Effective mass along ∇y from the ground state's density, in an oblique lattice with plane group p1

In the infinite continuum, H = −∇² + (∇²√ρ)/√ρ has ground state √ρ, where

ρ = 1 + 0.2 C₁ − 0.2 C₂ − 0.4 C₃
C₁ = cos x
C₂ = cos y
C₃ = sin(x − y)

The coordinates are the phases of the reciprocal basis vectors, in which ∇² = ∂x² + 0.5∂x∂y + 1.5∂y². For small k along ∇y the lowest band is φ|k|². Bound φ = m/m*, which is also a mean-field condensate's superfluid fraction at this density.

Bounds are rounded outwards (lower ones down, upper ones up). Percentages come from the printed numbers.

For periodic u, the state √ρ exp(iκ(y + u)) has energy κ²J, where J = ⟨ρ|∇(y + u)|²⟩ is a mean over the cell. The best u is exact to order κ², so φ = min J/1.5. Subdividing the cell proves 0.29 ≤ ρ ≤ 1.71, so φ ≥ 0.29. By Cauchy–Schwarz, any conserved current also gives a lower bound. A uniform one gives φ ≥ 1/⟨1/ρ⟩ ≥ 0.85. At fixed y, ρ averages to 1 − 0.2 cos y, so the best u(y) gives the harmonic mean of that, φ ≤ 0.980.

Any u has a residual r = ∇·ρ∇(y + u), and correcting it would lower J by exactly ⟨r (−∇·ρ∇)⁻¹ r⟩. Replacing ρ there by its extremes puts the minimum between J − R/0.29 and J − R/1.71, where R = ⟨r (−∇²)⁻¹ r⟩. These twelve waves are needed, with −∇²f = tf:

wave | t | mean square
f₁ = sin x | 1 | 1/2
f₂ = sin y | 1.5 | 1/2
f₃ = cos(x − y) | 2 | 1/2
f₄ = cos x | 1 | 1/2
f₅ = cos y | 1.5 | 1/2
f₆ = sin(x − y) | 2 | 1/2
f₇ = sin(x + y) | 3 | 1/2
f₈ = sin 2x | 4 | 1/2
f₉ = cos(2x − y) | 4.5 | 1/2
f₁₀ = cos(x − 2y) | 6 | 1/2
f₁₁ = sin 2y | 6 | 1/2
f₁₂ = sin(2x − 2y) | 8 | 1/2

∇y·∇C₁ = −0.25 f₁, ∇y·∇C₂ = −1.5 f₂ and ∇y·∇C₃ = −1.25 f₃. So u = 0 has r = −0.05 f₁ + 0.3 f₂ + 0.5 f₃ and R = 0.05²×(1/2)/1 + 0.3²×(1/2)/1.5 + 0.5²×(1/2)/2 ≈ 0.09375, giving 0.784 ≤ φ ≤ 0.964, which gains nothing from below. Next vary u in f₁, f₂ and f₃.

−∇·(C₁∇f₁) = f₈
−∇·(C₂∇f₁) = (3/8) f₆ + (5/8) f₇
−∇·(C₃∇f₁) = (1/8) f₅ − (7/8) f₉
−∇·(C₁∇f₂) = −(5/8) f₆ + (7/8) f₇
−∇·(C₂∇f₂) = (3/2) f₁₁
−∇·(C₃∇f₂) = −(1/8) f₄ + (11/8) f₁₀
−∇·(C₁∇f₃) = (5/8) f₅ + (11/8) f₉
−∇·(C₂∇f₃) = (3/8) f₄ + (13/8) f₁₀
−∇·(C₃∇f₃) = 2 f₁₂

With coefficients c₁, c₂ and c₃, J = 1.5 + 0.05 c₁ − 0.3 c₂ − 0.5 c₃ + 0.5 c₁² + 0.75 c₂² + c₃². Near its minimum, u = −0.05 f₁ + 0.2 f₂ + 0.25 f₃ has J ≈ 1.4063 and
r = 0.00875 f₄ − 0.03375 f₅ + 0.02125 f₆ − 0.04125 f₇ + 0.01 f₈ − 0.05125 f₉ + 0.19125 f₁₀ + 0.06 f₁₁ + 0.2 f₁₂.
Then R ≈ 0.00697 (its largest parts being 44% from f₁₀, 36% from f₁₂ and 5.4% from f₅), so 0.921 ≤ φ ≤ 0.935. The best u has the symmetry of ∇y·∇ρ, and all such waves up to a cutoff give:

symmetrized waves in u | J/1.5 ≤ | φ ≥ | φ ≤ | width/(1 − φ) | time
6 with t ≤ 2 | 0.938 | 0.922 | 0.935 | 19% | 0.7 ms
16 with t ≤ 6 | 0.9343 | 0.9272 | 0.9331 | 8.6% | 0.4 ms
38 with t ≤ 14.5 | 0.93189 | 0.93140 | 0.93181 | 0.60% | 0.6 ms
86 with t ≤ 34.5 | 0.931706 | 0.931686 | 0.931702 | 0.023% | 0.9 ms
192 with t ≤ 72 | 0.93169752 | 0.93169726 | 0.93169748 | 0.00032% | 2 ms

So 1.07330976 ≤ m*/m ≤ 1.07331002. Second order in ρ − 1 gives 1 − 0.09375/1.5, which is provably too high, by about 8.5% of 1 − φ. Along ∇x, φ lies in [0.9531, 0.9532], so that direction is lighter.

Changing the modulation gives:

ρ | second order | certified φ
1 + 0.1 C₁ − 0.1 C₂ − 0.2 C₃ | 0.9844 | [0.9840, 0.9841]
1 − 0.2 C₂ − 0.4 C₃ | 0.9383 | [0.9337, 0.9338]
1 + 0.2 C₁ − 0.4 C₃ | 0.9575 | [0.9550, 0.9551]
1 + 0.2 C₁ − 0.2 C₂ | 0.9792 | [0.9786, 0.9787]